Raising a lower bound a few operators at a time: 7 electrons in 6 orbitals of the radical O=C=N[S] with its O–C bond stretched to 2.05 Å

The radical CNOS (SMILES O=C=N[S]), with its O–C bond stretched from 1.16 to 2.05 Å. It lies in the xy plane. Bond lengths in Å: C–N 1.19. We keep 7 electrons in 6 atom-centred combinations of ROHF/6-31G orbitals of the doublet, and freeze the other 30. They are 1 = sp(C), 2 = pz(C), 3 = pz(N), 4 = pz(O), 5 = pz(S), 6 = p(O).

Let a_p and b_p remove an up and a down electron from orbital p, and E_pq = a_p†a_q + b_p†b_q. Then H = Σ h_pq E_pq + ½ Σ (pq|rs) (E_pq E_rs − δ_qr E_ps) is defined by these rounded integrals, with h_pq = h_qp and (pq|rs) = (qp|rs) = (rs|pq). Any others are set to zero. That can drop small repulsion integrals. With that and the rounding, this H is only a model of the active space. Energies are in millihartree.
h11 = −2669, h22 = −2382, h33 = −2264, h44 = −2408, h55 = −1568, h66 = −2478, h16 = −93, h23 = −145, h24 = −14, h25 = 7, h34 = 3, h35 = −102, h45 = 1
(11|11) = 686, (11|22) = 584, (11|33) = 305, (11|44) = 299, (11|55) = 162, (11|66) = 326, (22|22) = 634, (22|33) = 366, (22|44) = 245, (22|55) = 179, (22|66) = 260, (33|33) = 744, (33|44) = 160, (33|55) = 288, (33|66) = 166, (44|44) = 791, (44|55) = 108, (44|66) = 727, (55|55) = 497, (55|66) = 110, (66|66) = 825
(12|12) = 96, (13|13) = 2, (16|16) = 6, (23|23) = 6, (35|35) = 3, (46|46) = 41
(11|16) = 4, (11|23) = −14, (11|24) = −2, (11|25) = 3, (22|23) = −6, (22|24) = −6, (22|25) = 3, (22|35) = −2, (33|23) = −15, (33|24) = −4, (33|34) = 2, (33|35) = −2, (44|16) = −25, (44|23) = −5, (44|24) = −7, (44|34) = 5, (55|23) = −2, (66|16) = −28, (66|23) = −5, (66|24) = −5, (66|34) = 4
(12|13) = −9, (12|14) = 2, (12|26) = 2, (12|46) = 5, (14|46) = −2

E₀ is the lowest energy of this finite-basis H for 7 electrons with total spin 1/2. ⟨H⟩ is linear in the moments γ_pq = ⟨E_pq⟩ and Γ(pq|rs) = ⟨E_pq E_rs⟩ − δ_qr γ_ps, the spin-free one- and two-electron reduced density matrices (RDMs). As H is real, we can take the state to be real, with γ_pq = γ_qp and Γ(pq|rs) = Γ(rs|pq) = Γ(qp|sr). Minimizing ⟨H⟩ over all values of the moments that meet a chosen set of necessary conditions is a semidefinite program, and gives a lower bound (the variational 2-RDM method, or bootstrap).

Our operators are the excitations E_pq, the triplet excitations M_pq = √6 b_p†a_q, the singlet pairs S_pq = b_q a_p + b_p a_q, the triplet pairs T_pq = √6 a_q a_p, the hole pairs S† and T†, and c_p = √2 a_p and c†. The square roots only clear fractions. Averaging a state over all directions of its spin leaves γ and Γ unchanged, so we always do so, for trial states too. Then γ and Γ determine the averages of our operators' products. Normal ordering gives
⟨E_pq†E_rs⟩ = δ_pr γ_qs + Γ(qp|rs)
⟨M_pq†M_rs⟩ = 3δ_pr γ_qs − Γ(qp|rs) − 2Γ(qs|rp)
⟨S_pq†S_rs⟩ = Γ(pr|qs) + Γ(ps|qr)
⟨T_pq†T_rs⟩ = Γ(pr|qs) − Γ(ps|qr)
For holes, add 2δ_pq w_rs + 2δ_rs w_pq − δ_ps w_rq − δ_rq w_ps to each Γ(pq|rs), where w = δ − γ.

The N-representability conditions that we impose are:
- Sum rules, two for the number of electrons and one for the total spin: Σ γ_pp = 7, Σ_r Γ(pq|rr) = 6γ_pq and Σ Γ(pq|qp) = −12.
- Box bounds: 0 ≤ γ_pp ≤ 2, 0 ≤ Γ(pp|qq) ≤ 4, and any other γ is within ±1 and Γ within ±2.
- ⟨A†A⟩ ≥ 0 for each single operator A above.
- The square O†O has ⟨O†O⟩ ≥ 0 for every real combination O of the operators in a chosen basis, so that their moment matrix ⟨A†B⟩ is positive semidefinite. It has a block for each type of operator, and the constant 1 counts as type E. Complete blocks give the P (S, T), Q (S†, T†) and G (E, M) conditions.

This H is small enough to diagonalize, so we do that first. To make a trial state, we take the main kets of the exact lowest state, and optimize and round their amplitudes. This trial state, which we don't normalize, gives an upper bound. In its kets, pq creates the singlet pair a_p†b_q† + a_q†b_p†, pp creates a_p†b_p†, and a lone p creates a_p†.
ψ = 50|11 33 45 6⟩ + 33|11 23 45 6⟩ + 23|11 33 46 5⟩ − 18|11 34 55 6⟩ + 16|11 23 46 5⟩ − 16|33 45 66 1⟩ − 13|23 45 66 1⟩ + 12|11 22 45 6⟩ − 10|11 24 55 6⟩ − 8|11 24 33 6⟩ − 8|11 46 55 3⟩ − 7|14 33 66 5⟩ + 6|11 22 46 5⟩ − 6|14 23 66 5⟩ − 6|22 33 45 6⟩ − 5|22 45 66 1⟩ − 4|11 24 35 6⟩ − 4|11 46 55 2⟩ − 3|11 33 46 2⟩ − 3|22 33 46 5⟩ + 3|24 55 66 1⟩ + 3|34 55 66 1⟩ + 2|11 22 34 6⟩ + 2|11 25 33 6⟩ − 2|13 55 66 4⟩ − 2|14 22 66 5⟩ + 2|22 34 55 6⟩ + 2|24 33 66 1⟩ − |11 22 35 6⟩
Its energy is U ≈ −10342.417. The orbitals hold 1.88, 0.54, 1.41, 1.00, 1.06 and 1.10 electrons, each rounded separately. By the gap we mean U minus the lower bound, and by a gain or loss a rise or fall of the lower bound. We also solve with complete blocks beforehand, and use that bound and E₀ to judge our progress and decide when to stop.

We start from 61 operators, and add 17 by a quick search that, after each solve, takes the candidate with the highest estimated gain per operator. That gives this basis:
Complete blocks: c, c†
Block E: all but E14, E15, E16, E23, E24, E26, E31, E36, E43, E45, E51, E52, E54, E56, E63 and E65
Block M: M11, M12, M21, M22, M33, M35, M44, M46, M53, M55, M62, M64, M66
Block S: all but S13, S15, S23, S24, S25, S34, S36, S45 and S56
Block S†: all but S13†, S15†, S24†, S25†, S26†, S34†, S36†, S45† and S56†
Block T: T12, T35, T46
Block T†: T12†, T14†, T25†, T35†, T46†
The bound is then −10465.7.

At each step we look for single operators or small groups that would rule out the current minimizer, and shortlist them, mainly by cheap estimates that use ψ. We try each candidate by solving again, and keep the one that raises the bound most per operator. Those that we show or work through are picked afterwards: the winner, and a sample that favours large gains and violations. Choices are made before rounding, and ties or very near ties are broken arbitrarily. Gains, losses and computed bounds follow from the rounded gaps, so a very small gain or loss shows as zero. Moments, matrix entries, weights and other diagnostics are each rounded from unrounded values, so they can disagree in the last digits, or show as zero when small. Numbers are computed in floating point unless they are called proved. Proved bounds are rounded outwards, and the windows between them come from the printed numbers. By the minimizer we mean the optimal moments, taken near their analytic centre if they aren't unique.

The dual solution is a certificate: it writes ⟨H⟩ as the bound plus nonnegative terms, such as weighted squares. A term's slack is its value in ψ, so the slacks add up to the gap and show where the bound, or ψ, falls short. In a tight certificate, an operator's square can therefore have a large weight only if the operator nearly annihilates ψ. A certificate's split into squares isn't unique, so squares that we quote in different places can come from different splits. If a square averages to −v at the minimizer, forcing it up to zero should raise the bound by about kv²/2, where k is its stiffness. A new operator often gains more than that, since it allows other squares too. One extra solve gives the stiffness of every square: 1/k = gᵀ(∇²Φ)⁻¹g, where g is the gradient of that average with respect to the independent moments, and Φ = −μ Σ log det is the interior-point solver's barrier, summed over the blocks and scalar inequalities, at the central path's point with μ = gap/200.

Step 1. The gap is 123.3. We try 30 candidates, and show 10.
Terms with most slack, taking at most one from each block: the square of E22 + 0.79 E11 + 0.18 E32 − 2.35 + … with weight 150 has 28; the square of c4† − 0.68 c5† + 0.64 c2† + 0.03 c3† with weight 10 has 19; the square of c2 − 0.76 c3 − 0.39 c4 + 0.33 c5 with weight 44 has 11.
(a) The minimizer has Γ(25|53) = −0.83 (−0.45 in ψ; coefficient 0 in ⟨H⟩), Γ(35|53) = −0.39 (−0.65 in ψ; coefficient 3 in ⟨H⟩, counting every term with this moment), Γ(22|55) = 1.10, Γ(23|55) = 0.79, Γ(25|52) = −0.19 and Γ(33|55) = 1.33. For O = T25 − 0.9 T35,
⟨O†O⟩ = [Γ(22|55) − Γ(25|52)] + 0.81[Γ(33|55) − Γ(35|53)] − 1.8[Γ(23|55) − Γ(25|53)] = 1.29 + 1.39 − 2.92 = −0.24, against 0.26 in ψ.
Adding T25 would give the enlarged matrix the lowest eigenvalue −0.13, whose eigenvector's square has stiffness 50, which suggests a gain of 0.4. It gains 0.3.
(b) The minimizer has Γ(16|61) = 0.20 (−0.99 in ψ; coefficient 6 in ⟨H⟩) and γ66 = 0.85 (1.10 in ψ). For A = M16, B = M33, C = M22 and D = M55,
⟨A†A⟩ = 3γ66 − 2Γ(11|66) − Γ(16|61) = 0.01
⟨A†B⟩ = −2Γ(13|36) − Γ(16|33) = −0.80, ⟨B†B⟩ = 3γ33 − 3Γ(33|33) = 1.93
⟨A†C⟩ = −2Γ(12|26) − Γ(16|22) = −0.11, ⟨B†C⟩ = −Γ(22|33) − 2Γ(23|32) = −1.60, ⟨C†C⟩ = 3γ22 − 3Γ(22|22) = 2.19
⟨A†D⟩ = −2Γ(15|56) − Γ(16|55) = −0.68, ⟨B†D⟩ = −Γ(33|55) − 2Γ(35|53) = −0.55, ⟨C†D⟩ = −Γ(22|55) − 2Γ(25|52) = −0.71, ⟨D†D⟩ = 3γ55 − 3Γ(55|55) = 2.39
So O = A + 0.6B + 0.5C + 0.4D has ⟨O†O⟩ = −1.5, against 1.3 in ψ.
Adding M16 would give eigenvalue −1.1 and stiffness 0.10, so we expect 0.1. It gains 1.3.
(c) The minimizer has γ22 = 0.86, γ23 = 0.76 and γ33 = 1.27. For O = M52 − 0.7 M53,
⟨O†O⟩ = [3γ22 − 2Γ(22|55) − Γ(25|52)] + 0.49[3γ33 − 2Γ(33|55) − Γ(35|53)] − 1.4[3γ23 − 2Γ(23|55) − Γ(25|53)] = 0.57 + 0.75 − 2.14 = −0.82, against 0.16 in ψ.
Adding M52 would give eigenvalue −0.78 and stiffness 0.49, so we expect 0.1. It gains 3.7.
Gains from other candidates: E16, E23 and E43 → 45.3; E23 → 22.5; E23 and E24 → 44.9; M32 → 2.7; S23 → 5.6; S26† → 2.2; T23, T25 and T34 → 0.6.
We keep E23, which moves an electron from pz(N) to pz(C). The operator E23 − 1.7 E22 takes an electron from the antibonding combination of pz(N) and pz(C), φ3 − 1.7φ2 (where φ_p is orbital p), which holds only 0.06 electrons. So its square averages to only 0.32 in ψ, against 1.8 for E23 alone. The new certificate has E23 in the square of E22 − 0.6 E55 + 0.57 E11 − 0.42 E23 + …, with weight 89.

Step 2. The gap is 100.8. We try 30 candidates, and show 14.
(a) The minimizer has Γ(22|24) = 0.74 (0.01 in ψ; coefficient −12 in ⟨H⟩) and γ24 = 0.61 (0.02 in ψ; coefficient −28 in ⟨H⟩). For A = E22, B = E24 and C = E23,
⟨A†A⟩ = γ22 + Γ(22|22) = 1.17
⟨A†B⟩ = γ24 + Γ(22|24) = 1.35, ⟨B†B⟩ = γ44 + Γ(24|42) = 1.16
⟨A†C⟩ = γ23 + Γ(22|23) = 1.11, ⟨B†C⟩ = γ34 + Γ(23|42) = −0.07, ⟨C†C⟩ = γ33 + Γ(23|32) = 1.57
So O = A − 0.8B − 0.6C has ⟨O†O⟩ = −1.1, against 0.61 in ψ.
Adding E24 would give eigenvalue −0.79 and stiffness 4.5, so we expect 1.4. It gains 22.4.
(b) The minimizer has Γ(22|24) = 0.74 (0.01 in ψ; coefficient −12 in ⟨H⟩), Γ(22|22) = 0.27, Γ(22|44) = 1.24 and Γ(24|42) = −0.22. For O = S22 − 0.8 S24,
⟨O†O⟩ = 2Γ(22|22) + 0.64[Γ(22|44) + Γ(24|42)] − 3.2Γ(22|24) = 0.54 + 0.65 − 2.37 = −1.18, against 0.36 in ψ.
Adding S24 would give eigenvalue −0.93 and stiffness 12, so we expect 5.2. It gains 3.2.
(c) The minimizer has Γ(23|34) = −1.08 (−0.03 in ψ; coefficient 0 in ⟨H⟩), Γ(23|24) = 0.67 (0.01 in ψ; coefficient 0 in ⟨H⟩), Γ(24|43) = 0 (−0.33 in ψ; coefficient 0 in ⟨H⟩), γ22 = 0.91, γ23 = 0.76, γ33 = 1.34, Γ(23|32) = 0.22 and Γ(34|43) = −1.10. For O = E43 − 0.7 E42 + 0.6 E23,
⟨O†O⟩ = [γ33 + Γ(34|43)] + 0.49[γ22 + Γ(24|42)] + 0.36[γ33 + Γ(23|32)] − 1.4[γ23 + Γ(24|43)] + 1.2Γ(23|34) − 0.84Γ(23|24) = 0.24 + 0.34 + 0.56 − 1.06 − 1.30 − 0.56 = −1.78, against 0.85 in ψ.
Adding E43 would give eigenvalue −1.2 and stiffness 0.51, so we expect 0.4. It gains 4.9.
Gains from other candidates: E16 → 18.6; M16 → 0.7; M23 → 4.4; M41 → 0.3; M42 → 3.0; M61 → 1.2; S34† → 3.6; T23, T25 and T34 → 0.8; T23 and T34 → 0.6; T15† and T56† → 0.0; T23† → 1.2.
We keep E24, which moves an electron from pz(O) to pz(C). The new certificate has E24 in the square of E22 + 0.86 E33 − 0.08 E24 − 3.95 + …, with weight 363.

Step 3. The gap is 78.4. We try 29 candidates, and show 13.
Terms with most slack: the square of E22 + 0.74 E11 + 0.62 E33 − 3.42 + … with weight 333 has 10; the square of T14† − 0.75 T46† + 0.12 T12† with weight 25 has 8.
(a) The minimizer has Γ(34|43) = −1.19 (−0.70 in ψ; coefficient 0 in ⟨H⟩) and Γ(34|44) = −0.49 (0.00 in ψ; coefficient 10 in ⟨H⟩). For A = E43, B = E42 and C = E44,
⟨A†A⟩ = γ33 + Γ(34|43) = 0.12
⟨A†B⟩ = γ23 + Γ(24|43) = 0.70, ⟨B†B⟩ = γ22 + Γ(24|42) = 0.75
⟨A†C⟩ = γ34 + Γ(34|44) = −0.84, ⟨B†C⟩ = γ24 + Γ(24|44) = 0.64, ⟨C†C⟩ = γ44 + Γ(44|44) = 2.24
So O = A − 0.7B + 0.4C has ⟨O†O⟩ = −1.2, against 0.37 in ψ.
Adding E43 would give eigenvalue −0.86 and stiffness 3.6, so we expect 1.3. It gains 10.0.
(b) The minimizer has Γ(34|43) = −1.19 (−0.70 in ψ; coefficient 0 in ⟨H⟩) and Γ(16|33) = 1.10 (0.42 in ψ; coefficient 0 in ⟨H⟩). For A = E34, B = E33, C = E16 and D = E42,
⟨A†A⟩ = γ44 + Γ(34|43) = 0.21
⟨A†B⟩ = γ34 + Γ(33|34) = −0.56, ⟨B†B⟩ = γ33 + Γ(33|33) = 2.04
⟨A†C⟩ = Γ(16|43) = 0, ⟨B†C⟩ = Γ(16|33) = 1.10, ⟨C†C⟩ = γ66 + Γ(16|61) = 1.16
⟨A†D⟩ = Γ(24|34) = −0.01, ⟨B†D⟩ = Γ(24|33) = 0.46, ⟨C†D⟩ = Γ(16|24) = 0.01, ⟨D†D⟩ = γ22 + Γ(24|42) = 0.75
So O = A + 0.6B − 0.5C − 0.3D has ⟨O†O⟩ = −0.19, against 0.91 in ψ.
Adding E16 would give eigenvalue −0.31 and stiffness 1.4, so we expect 0.1. It gains 17.1.
Gains from other candidates: E26 → 1.0; M16 → 1.4; M16, M23 and M34 → 3.1; M32 → 4.0; S23 → 4.0; S24 → 0.1; S45 → 0.5; S24† → 1.1; S26† → 2.1; S45† → 0.8; T26† → 1.3.
We keep E16, which moves an electron from p(O) to sp(C). The new certificate has E16 in the square of E11 + 0.94 E22 − 0.41 E16 − 3.69 + …, with weight 132.

Step 4. The gap is 61.3. We try 30 candidates, and show 10.
Slack in each block or other part of the certificate, leaving out any that rounds to zero: single operators 1, E 30, M 7, S 5, S† 10, T† 2, c 3, c† 3.
The off-diagonal moments that lower the minimizer's energy most, relative to ψ, are γ16 = 0.62 (0.30 in ψ; coefficient −186 in ⟨H⟩), Γ(16|44) = 0.89 (0.30 in ψ; coefficient −50 in ⟨H⟩), γ35 = 0.41 (0.29 in ψ; coefficient −204 in ⟨H⟩) and Γ(12|21) = −0.72 (−0.50 in ψ; coefficient 96 in ⟨H⟩).
add | lowest eigenvector of the enlarged matrix | eigenvalue −v | eigenvector's square in ψ | k | kv²/2 | gain
E26 | 0.7 E12 + 0.4 E21 − 0.4 E26 − 0.4 E13 + … | −0.13 | 0.28 | 3.1 | <0.1 | 2.2
E31 | 0.7 E46 + 0.6 E31 + 0.4 E21 + 0.2 E64 + … | −0.29 | 0.10 | 14 | 0.6 | 1.0
E43 | 0.7 E43 − 0.5 E42 + 0.3 E44 + 0.1 E23 + … | −0.76 | 0.29 | 4.3 | 1.2 | 8.3
M14 | 0.6 M12 + 0.5 M14 + 0.5 M64 + 0.3 M62 + … | −0.20 | 0.18 | 39 | 0.8 | 0.9
M16 | 0.7 M16 + 0.4 M33 + 0.4 M55 + 0.3 M66 + … | −1.1 | 0.26 | 0.061 | <0.1 | 1.0
M23 | 0.5 M23 + 0.5 M35 + 0.4 M33 + 0.4 M44 + … | −0.39 | 0.88 | 1.0 | 0.1 | 1.0
M32 | 0.7 M32 + 0.5 M44 + 0.3 M35 + 0.3 M53 + … | −1.1 | 1.2 | 2.5 | 1.5 | 3.2
S23 | 0.6 S23 − 0.6 S22 − 0.3 S33 + 0.3 S16 + … | −0.45 | 0.28 | 51 | 5.2 | 7.3
S24, S34 | 0.7 S34 − 0.5 S24 + 0.4 S44 − 0.2 S22 + … | −0.93 | 0.16 | 0.45 | 0.2 | 3.1
T26†, T36† | 0.6 T14† + 0.6 T36† + 0.5 T26† − 0.2 T46† + … | −0.75 | 0.12 | 0.37 | 0.1 | 0.6
We keep E43, which moves an electron from pz(N) to pz(O). The operator E43 − 1.7 E42 takes an electron from the antibonding combination of pz(N) and pz(C), φ3 − 1.7φ2, which holds only 0.06 electrons. So its square averages to only 0.20 in ψ, against 0.71 for E43 alone. The new certificate has E43 in the square of E22 + 0.92 E33 + 0.32 E42 − 0.32 E43 − 4.12 + …, with weight 40.

Step 5. The gap is 53.0. We try 29 candidates, and show 7.
Terms with most slack: the square of S11† + 0.63 S33† + 0.51 S22† + 0.27 S23† + … with weight 26 has 7; the square of M33 + 0.84 M22 − 0.51 M35 + 0.42 M53 + … with weight 33 has 6; the square of E12 + 0.3 E21 − 0.13 E13 + 0.06 E64 + … with weight 67 has 6.
(a) The minimizer has Γ(26|26) = 0.16 (0.00 in ψ; coefficient 0 in ⟨H⟩) and Γ(22|23) = 0.28 (0.16 in ψ; coefficient −12 in ⟨H⟩). For A = S22, B = S23, C = S66 and D = S33,
⟨A†A⟩ = 2Γ(22|22) = 0.41
⟨A†B⟩ = 2Γ(22|23) = 0.56, ⟨B†B⟩ = Γ(22|33) + Γ(23|32) = 1.08
⟨A†C⟩ = 2Γ(26|26) = 0.32, ⟨B†C⟩ = 2Γ(26|36) = −0.25, ⟨C†C⟩ = 2Γ(66|66) = 0.48
⟨A†D⟩ = 2Γ(23|23) = 0.25, ⟨B†D⟩ = 2Γ(23|33) = 1.18, ⟨C†D⟩ = 2Γ(36|36) = 0.07, ⟨D†D⟩ = 2Γ(33|33) = 1.55
So O = A − B − 0.8C + 0.5D has ⟨O†O⟩ = −0.83, against 0.32 in ψ.
Adding S23 would give eigenvalue −0.44 and stiffness 80, so we expect 7.7. It gains 8.0.
(b) The minimizer has γ16 = 0.60 (0.30 in ψ; coefficient −186 in ⟨H⟩) and Γ(15|56) = 0 (−0.41 in ψ; coefficient 0 in ⟨H⟩). For A = T56†, B = T15† and C = T36†,
⟨A†A⟩ = 6 − 3γ55 − 3γ66 + Γ(55|66) − Γ(56|65) = 0.70
⟨A†B⟩ = 3γ16 + Γ(15|56) − Γ(16|55) = 1.12, ⟨B†B⟩ = 6 − 3γ11 − 3γ55 + Γ(11|55) − Γ(15|51) = 0.57
⟨A†C⟩ = −3γ35 + Γ(35|66) − Γ(36|65) = −0.71, ⟨B†C⟩ = Γ(13|56) − Γ(16|53) = −0.24, ⟨C†C⟩ = 6 − 3γ33 − 3γ66 + Γ(33|66) − Γ(36|63) = 1.14
So O = A − 0.9B + 0.3C has ⟨O†O⟩ = −1.0, against 0.21 in ψ.
Adding T15†, T36† and T56† would give eigenvalue −1.2 and stiffness 0.071, so we expect 0.1. They gain 0.0. The new minimizer satisfies this square mainly by moving Γ(15|56) from 0 to −0.97.
Gains from other candidates: E45 → 0.4; E52 → 2.3; M16 → 0.9; M26 → 0.7; S26† → 0.5.
We keep S23, which takes a singlet pair from pz(C) and pz(N). The operator S23 − 0.6 S33 takes an electron from the antibonding combination of pz(C) and pz(N), φ2 − 0.6φ3, which holds only 0.06 electrons. So its square averages to only 0.066 in ψ, against 0.91 for S23 alone. The new certificate has S23 in the square of S23 − 0.73 S33 − 0.52 S22 + 0.25 S35 + …, with weight 32.

Step 6. The gap is 45.0. We try 29 candidates, and show 7.
Off the diagonal, the energy is lowered most by γ16 = 0.51 (0.30 in ψ; coefficient −186 in ⟨H⟩), γ35 = 0.42 (0.29 in ψ; coefficient −204 in ⟨H⟩), Γ(16|44) = 0.66 (0.30 in ψ; coefficient −50 in ⟨H⟩) and Γ(12|21) = −0.66 (−0.50 in ψ; coefficient 96 in ⟨H⟩).
add | eigenvector | −v | in ψ | k | kv²/2 | gain
E52 | 0.7 E52 − 0.4 E16 + 0.4 E55 + 0.2 E34 + … | −0.29 | 0.14 | 32 | 1.3 | 2.1
M16 | 0.7 M16 + 0.4 M33 + 0.4 M55 + 0.4 M66 + … | −1.0 | 0.23 | 0.048 | <0.1 | 0.4
M45 | 0.5 M55 − 0.5 M45 + 0.5 M66 + 0.4 M11 + … | −0.72 | 0.77 | 0.031 | <0.1 | 0.0
S25 | 0.7 S25 + 0.5 S55 − 0.3 S33 + 0.3 S22 + … | −0.21 | 0.16 | 22 | 0.5 | 0.8
S25† | 0.6 S25† − 0.6 S33† + 0.4 S35† + 0.3 S55† + … | −0.19 | 0.061 | 1.1 | <0.1 | 1.8
S26† | 0.7 S12† − 0.5 S14† + 0.4 S26† + 0.2 S46† | −0.092 | 0.034 | 120 | 0.5 | 1.1
T15†, T56† | 0.6 T15† − 0.5 T56† − 0.5 T14† + 0.3 T46† + … | −1.3 | 0.09 | 0.057 | <0.1 | 0.0
We keep E52, which moves an electron from pz(C) to pz(S). The operator E52 − 0.6 E53 takes an electron from the antibonding combination of pz(C) and pz(N), φ2 − 0.6φ3, which holds only 0.06 electrons. So its square averages to only 0.060 in ψ, against 0.21 for E52 alone. The new certificate has E52 in the square of E55 + 0.65 E33 + 0.59 E52 − 2.77 + …, with weight 12.

Step 7. The gap is 42.9. We try 30 candidates, and show 7.
Slack by part: single operators 1.2, E 21.1, M 7.4, S 6.2, S† 5.9, T† 1.1.
Gains from some candidates: E45 → 0.3; M14 → 0.6; M16 → 0.3; M25 → 0.4; M52 → 1.2; T24, T25 and T45 → 0.0; T23† → 0.7.
A larger group can help where its members can't. So when progress is slow, we may also add many of a block's operators at once, and repeatedly drop those that the certificate needs least. Of the groups along the way that are small enough for one step (never over 14) and keep over 15% of the gain that the pruning starts with, we take the one that gains most per operator. Blocks that are hardly violated or lack fewer than four operators are left out. A dash means that the operators added gain too little to be worth pruning, or that pruning left no such group.
block | lowest eigenvalue if complete | missing operators | gain from all | group left by pruning | its gain | per operator
E | −0.90 | 11 | 2.2 | – | – | –
M | −1.5 | 23 | 10.5 | M23, M25, M52, M61 | 5.3 | 1.3
S | −0.92 | 8 | 0.6 | – | – | –
S† | −0.93 | 9 | 4.4 | S24†, S25†, S26†, S34†, S36† | 4.1 | 0.82
T | −0.46 | 12 | 0.0 | – | – | –
T† | −1.3 | 10 | 1.0 | – | – | –
We keep M23, M25, M52 and M61.

Step 8. The gap is 37.6. We try 29 candidates, and show 10.
Terms with most slack: the square of E22 + 0.79 E33 + 0.68 E11 − 3.8 + … with weight 258 has 6; the square of M22 − 0.57 M23 + 0.4 M33 + 0.27 M53 + … with weight 23 has 5; the square of S23 − 0.84 S22 − 0.62 S66 − 0.59 S33 + … with weight 13 has 2.7.
(a) The minimizer has Γ(16|44) = 0.65 (0.30 in ψ; coefficient −50 in ⟨H⟩) and Γ(11|24) = 0.39 (0.05 in ψ; coefficient −4 in ⟨H⟩). For A = M14, B = M64 and C = M12,
⟨A†A⟩ = 3γ44 − 2Γ(11|44) − Γ(14|41) = 0.591
⟨A†B⟩ = −Γ(14|46) − 2Γ(16|44) = −1.077, ⟨B†B⟩ = 3γ44 − 2Γ(44|66) − Γ(46|64) = 2.21
⟨A†C⟩ = 3γ24 − 2Γ(11|24) − Γ(12|41) = 0.145, ⟨B†C⟩ = −Γ(12|46) − 2Γ(16|42) = −0.82, ⟨C†C⟩ = 3γ22 − 2Γ(11|22) − Γ(12|21) = 0.80
So O = A + 0.6B + 0.5C has ⟨O†O⟩ = −0.053, against 0.18 in ψ.
Adding M14 would give eigenvalue −0.13 and stiffness 51, so we expect 0.4. It gains 0.4.
(b) The minimizer has Γ(11|11) = 1.28 (1.78 in ψ) and γ24 = 0.25 (0.02 in ψ; coefficient −28 in ⟨H⟩). For A = S11†, B = S44†, C = S24† and D = S22†,
⟨A†A⟩ = 4 − 4γ11 + 2Γ(11|11) = 0.09
⟨A†B⟩ = 2Γ(14|14) = 0.01, ⟨B†B⟩ = 4 − 4γ44 + 2Γ(44|44) = 0.02
⟨A†C⟩ = 2Γ(12|14) = −0.16, ⟨B†C⟩ = −2γ24 + 2Γ(24|44) = −0.23, ⟨C†C⟩ = 2 − γ22 − γ44 + Γ(22|44) + Γ(24|42) = 0.77
⟨A†D⟩ = 2Γ(12|12) = −0.32, ⟨B†D⟩ = 2Γ(24|24) = −0.05, ⟨C†D⟩ = −2γ24 + 2Γ(22|24) = −0.35, ⟨D†D⟩ = 4 − 4γ22 + 2Γ(22|22) = 1.43
So O = A + B + 0.6C + 0.4D has ⟨O†O⟩ = −0.30, against 0.41 in ψ.
Adding S24† would give eigenvalue −0.22 and stiffness 1.5, so we expect less than 0.1. It gains 1.4.
Gains from other candidates: E31 → 0.4; E45 → 0.0; M41 → 0.1; M45 → 0.0; S45 → 0.0; S13† → 1.2; S26† → 0.8; T23† → 0.3.
We keep S24†, which puts a singlet pair into pz(C) and pz(O).

Step 9. The gap is 36.2. We try 29 candidates, and show 6.
add | eigenvector | −v | in ψ | k | kv²/2 | gain
S24 | 0.5 S66 − 0.4 S16 + 0.4 S22 − 0.4 S24 + … | −0.14 | 0.13 | 27 | 0.3 | 0.5
S36 | 0.7 S36 − 0.6 S26 + 0.4 S14 − 0.1 S46 + … | −0.26 | 0.25 | 2.6 | 0.1 | 0.2
S45 | 0.7 S45 + 0.5 S55 + 0.4 S44 − 0.2 S35 + … | −1.0 | 0.74 | 0.038 | <0.1 | 0.0
S13† | 0.8 S12† + 0.4 S13† + 0.3 S46† + 0.2 S14† | −0.089 | 0.029 | 1.0 | <0.1 | 1.3
S26† | 0.9 S12† + 0.3 S26† + 0.2 S46† − 0.2 S14† | −0.049 | 0.0019 | 360 | 0.4 | 0.9
T23† | 0.8 T23† − 0.6 T35† − 0.06 T25† | −0.029 | 0.018 | 440 | 0.2 | 0.2
We keep S13†, which puts a singlet pair into sp(C) and pz(N). Since S13† puts an electron into the nearly full sp(C), it nearly annihilates ψ, and its square averages to only 0.039 there. The new certificate has S13† in the square of S12† + 0.38 S13†, with weight 27.

Step 10. The gap is 34.9. We try 30 candidates, and show 12.
(a) The minimizer has Γ(44|45) = −0.61 (0.00 in ψ; coefficient 0 in ⟨H⟩), Γ(45|55) = −0.61 (0.00 in ψ; coefficient 0 in ⟨H⟩), Γ(45|54) = −0.64 (0.45 in ψ; coefficient 0 in ⟨H⟩), Γ(44|44) = 0.35, Γ(44|55) = 1.31, Γ(45|45) = 0.01 and Γ(55|55) = 0.29. For O = S45 + 0.7 S44 + 0.7 S55,
⟨O†O⟩ = [Γ(44|55) + Γ(45|54)] + 0.98Γ(44|44) + 0.98Γ(55|55) + 2.8Γ(44|45) + 2.8Γ(45|55) + 1.96Γ(45|45) = 0.67 + 0.34 + 0.28 − 1.71 − 1.71 + 0.02 = −2.11, against 1.7 in ψ.
Adding S45 would give eigenvalue −1.1 and stiffness 0.037, so we expect less than 0.1. It gains 0.0.
(b) The minimizer has Γ(16|61) = −0.40 (−0.99 in ψ; coefficient 6 in ⟨H⟩) and γ66 = 1.00 (1.10 in ψ). For A = M16, B = M66, C = M35 and D = M55,
⟨A†A⟩ = 3γ66 − 2Γ(11|66) − Γ(16|61) = 0.35
⟨A†B⟩ = −3Γ(16|66) = −0.87, ⟨B†B⟩ = 3γ66 − 3Γ(66|66) = 2.32
⟨A†C⟩ = −2Γ(13|56) − Γ(16|53) = −0.35, ⟨B†C⟩ = −Γ(35|66) − 2Γ(36|65) = 0.20, ⟨C†C⟩ = 3γ55 − 2Γ(33|55) − Γ(35|53) = 0.98
⟨A†D⟩ = −2Γ(15|56) − Γ(16|55) = 0.17, ⟨B†D⟩ = −Γ(55|66) − 2Γ(56|65) = −1.83, ⟨C†D⟩ = −3Γ(35|55) = −0.94, ⟨D†D⟩ = 3γ55 − 3Γ(55|55) = 2.53
So O = A + 0.7B + 0.6C + 0.6D has ⟨O†O⟩ = −0.73, against 0.68 in ψ.
Adding M16 would give eigenvalue −0.57 and stiffness 0.21, so we expect less than 0.1. It gains 0.7.
Gains from other candidates: E31 → 0.7; E63 → 0.1; M45 → 0.0; M54 → 0.0; S24 → 0.6; S36 → 0.2; S26† → 0.4; T24, T25 and T34 → 0.0; T13† → 0.3; T56† → 0.0.
We keep M16, which moves an electron from p(O) to sp(C) and flips its spin. The operator M16 + 0.3 M66 puts an electron into the combination of orbitals φ1 + 0.3φ6, which already holds 1.98 electrons. So its square averages to only 0.032 in ψ, against 0.33 for M16 alone. The new certificate has M16 in the square of M16 + 0.89 M11 + 0.49 M66 + 0.42 M61 + …, with weight 5.1, and its cross terms with M16 supply −15 of the coefficient −56 of Γ(16|66) in ⟨H⟩.

Step 11. The gap is 34.2. We try 29 candidates, and show 13.
(a) The minimizer has Γ(13|46) = −0.30 (0.00 in ψ; coefficient 0 in ⟨H⟩), γ11 = 1.65 (1.88 in ψ), γ66 = 0.99, Γ(12|21) = −0.63, Γ(12|31) = −0.64, Γ(12|46) = −0.13, Γ(13|31) = −1.03 and Γ(46|64) = −0.86. For O = E46 + 0.8 E31 + 0.5 E21,
⟨O†O⟩ = [γ66 + Γ(46|64)] + 0.64[γ11 + Γ(13|31)] + 0.25[γ11 + Γ(12|21)] + 1.6Γ(13|46) + Γ(12|46) + 0.8Γ(12|31) = 0.13 + 0.40 + 0.26 − 0.48 − 0.13 − 0.51 = −0.33, against 0.21 in ψ.
Adding E31 would give eigenvalue −0.28 and stiffness 7.5, so we expect 0.3. It gains 0.6.
(b) The minimizer has γ22 = 0.71 (0.54 in ψ) and Γ(12|21) = −0.63 (−0.50 in ψ; coefficient 96 in ⟨H⟩). For A = S12† and B = S26†,
⟨A†A⟩ = 2 − γ11 − γ22 + Γ(11|22) + Γ(12|21) = 0.036
⟨A†B⟩ = −γ16 + Γ(12|26) + Γ(16|22) = −0.210, ⟨B†B⟩ = 2 − γ22 − γ66 + Γ(22|66) + Γ(26|62) = 0.69
So O = A + 0.3B has ⟨O†O⟩ = −0.028, against 0.0013 in ψ.
Adding S26† would give eigenvalue −0.036 and stiffness 280, so we expect 0.2. It gains 0.6.
(c) The minimizer has Γ(45|55) = −0.59 (0.00 in ψ; coefficient 0 in ⟨H⟩), Γ(44|45) = −0.59 (0.00 in ψ; coefficient 0 in ⟨H⟩), Γ(45|54) = −0.49 (0.45 in ψ; coefficient 0 in ⟨H⟩), Γ(44|44) = 0.36, Γ(44|55) = 1.31, Γ(45|45) = 0.01 and Γ(55|55) = 0.29. For O = S45 + 0.8 S55 + 0.7 S44,
⟨O†O⟩ = [Γ(44|55) + Γ(45|54)] + 1.28Γ(55|55) + 0.98Γ(44|44) + 3.2Γ(45|55) + 2.8Γ(44|45) + 2.24Γ(45|45) = 0.82 + 0.37 + 0.35 − 1.89 − 1.65 + 0.02 = −1.98, against 1.7 in ψ.
Adding S45 would give eigenvalue −1.0 and stiffness 0.037, so we expect less than 0.1. It gains 0.0.
Gains from other candidates: E54 → 0.0; M34 → 0.6; M45 → 0.0; M54 → 0.0; S13 → 0.2; S24 → 0.5; S25† and S34† → 0.4; S56† → 0.5; T13† → 0.3; T34† → 0.0.
We keep E31, which moves an electron from sp(C) to pz(N).

Step 12. The gap is 33.6. We try 29 candidates, and show 10.
add | eigenvector | −v | in ψ | k | kv²/2 | gain
M14 | 0.6 M14 + 0.6 M12 + 0.5 M64 + 0.3 M62 + … | −0.062 | 0.13 | 62 | 0.1 | 0.2
M24 | 0.6 M35 + 0.4 M16 + 0.4 M25 + 0.4 M24 + … | −0.34 | 0.40 | 0.068 | <0.1 | 0.7
M32 | 0.7 M32 − 0.4 M66 + 0.3 M61 + 0.3 M35 + … | −0.27 | 0.49 | 2.4 | 0.1 | 0.3
M45 | 0.6 M45 − 0.5 M55 − 0.4 M66 − 0.3 M11 + … | −1.2 | 0.82 | 0.020 | <0.1 | 0.0
S24 | 0.6 S22 − 0.4 S24 − 0.4 S23 − 0.3 S16 + … | −0.079 | 0.11 | 71 | 0.2 | 0.5
S45 | 0.7 S45 + 0.6 S55 + 0.5 S44 − 0.2 S35 + … | −1.1 | 0.69 | 0.036 | <0.1 | 0.0
S26† | 0.6 S14† − 0.6 S12† − 0.4 S26† − 0.3 S13† + … | −0.064 | 0.049 | 110 | 0.2 | 0.5
S56† | 0.8 S12† + 0.6 S13† − 0.2 S14† − 0.2 S56† + … | −0.051 | 0.035 | 4.6 | <0.1 | 0.5
T23, T25, T34 | 0.6 T23 − 0.6 T25 + 0.4 T35 + 0.2 T34 | −0.074 | 0.10 | 1.2 | <0.1 | 0.0
T23† | 0.8 T23† − 0.6 T35† − 0.07 T25† | −0.024 | 0.022 | 420 | 0.1 | 0.2
We keep M24, which moves an electron from pz(O) to pz(C) and flips its spin. The new certificate has M24 in the square of M16 + 0.69 M11 + 0.43 M66 + 0.18 M24 + …, with weight 8.5, and its cross terms with M24 supply −2.1 of the coefficient −4 of Γ(11|24) in ⟨H⟩.

Step 13. The gap is 32.9. We try 26 candidates, and show 5.
Gains from some candidates: M42 → 0.3; M45 → 0.0; S24 → 0.5; S26† → 0.5; T23† → 0.1.
We again try pruning whole blocks.
block | lowest eigenvalue if complete | missing operators | gain from all | group left by pruning | its gain | per operator
E | −0.83 | 10 | 2.0 | E45, E54 | 1.0 | 0.50
M | −1.3 | 17 | 3.4 | M32, M42 | 0.8 | 0.40
S | −0.89 | 8 | 0.7 | – | – | –
S† | −0.32 | 7 | 2.9 | S15†, S26†, S36†, S56† | 2.4 | 0.60
T | −0.26 | 12 | 0.1 | – | – | –
T† | −1.1 | 10 | 1.2 | – | – | –
We keep S15†, S26†, S36† and S56†.

In tables, O combines the new operators, and perhaps some already in the basis, so that its square has a negative average at the minimizer.

Steps 14 and 15, showing only what we keep:
step | gap | add | O | ⟨O†O⟩ | in ψ | gain
14 | 30.5 | S24 | S22 − 0.6 S24 − 0.4 S23 + 0.3 S44 + 0.2 S11 | −0.084 | 0.19 | 0.7
15 | 29.78 | E63 | E13 − 0.6 E12 + 0.5 E63 − 0.2 E21 | −0.082 | 0.077 | 0.53

Step 16. The gap is 29.25. We try 27 candidates, and show 5.
Slack by part: single operators 0.8, E 12.7, M 8.6, S 2.1, S† 4.7, T† 0.4.
Gains from some candidates: E54 → 0.08; M32 → 0.29; S36 → 0.04; S34† → 0.37; T15† → 0.00.
We again try pruning whole blocks.
block | lowest eigenvalue if complete | missing operators | gain from all | group left by pruning | its gain | per operator
E | −0.34 | 9 | 1.30 | E45, E54 | 0.75 | 0.38
M | −0.92 | 17 | 2.93 | M32, M34, M42, M43, M45, M54 | 1.76 | 0.29
S | −0.48 | 7 | 0.44 | – | – | –
T | −0.036 | 12 | 0.01 | – | – | –
T† | −0.60 | 10 | 0.76 | – | – | –
We keep E45 and E54.

Steps 17 and 18, showing only what we keep:
step | gap | add | O | ⟨O†O⟩ | in ψ | gain
17 | 28.50 | M42 | M52 − 0.9 M53 + 0.7 M42 + 0.3 M55 | −0.39 | 0.65 | 0.50
18 | 28.00 | M34 | (no short one found with round coefficients and a sizeable violation) | – | – | 0.48

At steps 10, 15 and 17 we also tried adding many operators at once and pruning them, but got no better small group. With 25 operators added, the bound is −10369.94 and the gap is 27.52. We stop here to keep the program small.

To judge what completing one block would gain, we can add up kv²/2 over the negative eigenvectors that it would have at the last minimizer:
block | lowest eigenvalue | Σ kv²/2 | gain
E | −0.18 | 0.01 | 0.64
M | −0.39 | 0.57 | 2.41
S | −0.19 | 0.12 | 0.31
S† | −0.32 | 0.03 | 0.73
T | −0.026 | 0.01 | 0.00
T† | −0.24 | 0.08 | 1.02
Completing every block, which gives all of P, Q and G, would leave a gap of 21.67. Adding the T1 and T2 conditions as well, ⟨O†O + OO†⟩ ≥ 0 for every cubic O, would leave 7.12.

Call an orbital full if it holds over 1.5 electrons in ψ, empty if under 0.5, and otherwise half-full. This is what the bound loses when a whole class of operators is taken out of the basis, leaving aside the constant and any linear operators:
block | takes electrons from | puts them into | operators | loss
E | full | full | 1 | 0.00
E | half-full | full | 3 | 20.8
E | full | half-full | 4 | 42.4
E | half-full | half-full | 21 | 707
M | full | full | 1 | 3.0
M | half-full | full | 2 | 1.79
M | full | half-full | 2 | 1.59
M | half-full | half-full | 16 | 48.8
S | full, full | – | 1 | 4.5
S | full, half-full | – | 3 | 2.5
S | half-full, half-full | – | 10 | 6.5
S† | – | full, full | 1 | 11.2
S† | – | full, half-full | 5 | 7.9
S† | – | half-full, half-full | 12 | 32.6
T | full, half-full | – | 1 | 0.00
T | half-full, half-full | – | 2 | 0.00
T† | – | full, half-full | 2 | 0.00
T† | – | half-full, half-full | 3 | 0.06

The sum-of-squares certificate for the conditions that we chose, rounded to rational numbers and verified in exact arithmetic, proves E₀ ≥ −10369.94. These are some of its main squares:
weight | operator | slack
416 | E22 + 0.79 E33 + 0.75 E11 − 3.71 + … | 3.1
200 | E55 + 0.74 E33 − 0.28 E32 − 2.23 + … | 2.8
127 | S33† + 0.34 S35† + 0.26 S23† − 0.03 S22† + … | 0.5
34 | M33 + 0.52 M53 + 0.39 M23 + 0.38 M22 + … | 2.2
24 | S22 − 0.93 S23 + 0.51 S33 + 0.21 S11 + … | 1.6
21 | M22 − 0.84 M23 + 0.24 M25 − 0.19 M35 + … | 3.9
To see why S33† and S23† go together, note that S33†|11 22 45 6⟩ = −S23†|11 23 45 6⟩. These kets have amplitudes 12 and 33 in ψ, so they cancel in S33† + 0.36 S23†. Its square averages to 0.037 in ψ, against 0.18 for S33† alone.

With the trial state, we have proved −10369.94 ≤ E₀ ≤ −10342.41, a window of 27.53. Our earlier diagonalization gave E₀ ≈ −10347.27, so the lower bound is off by 22.67 and the upper by 4.86.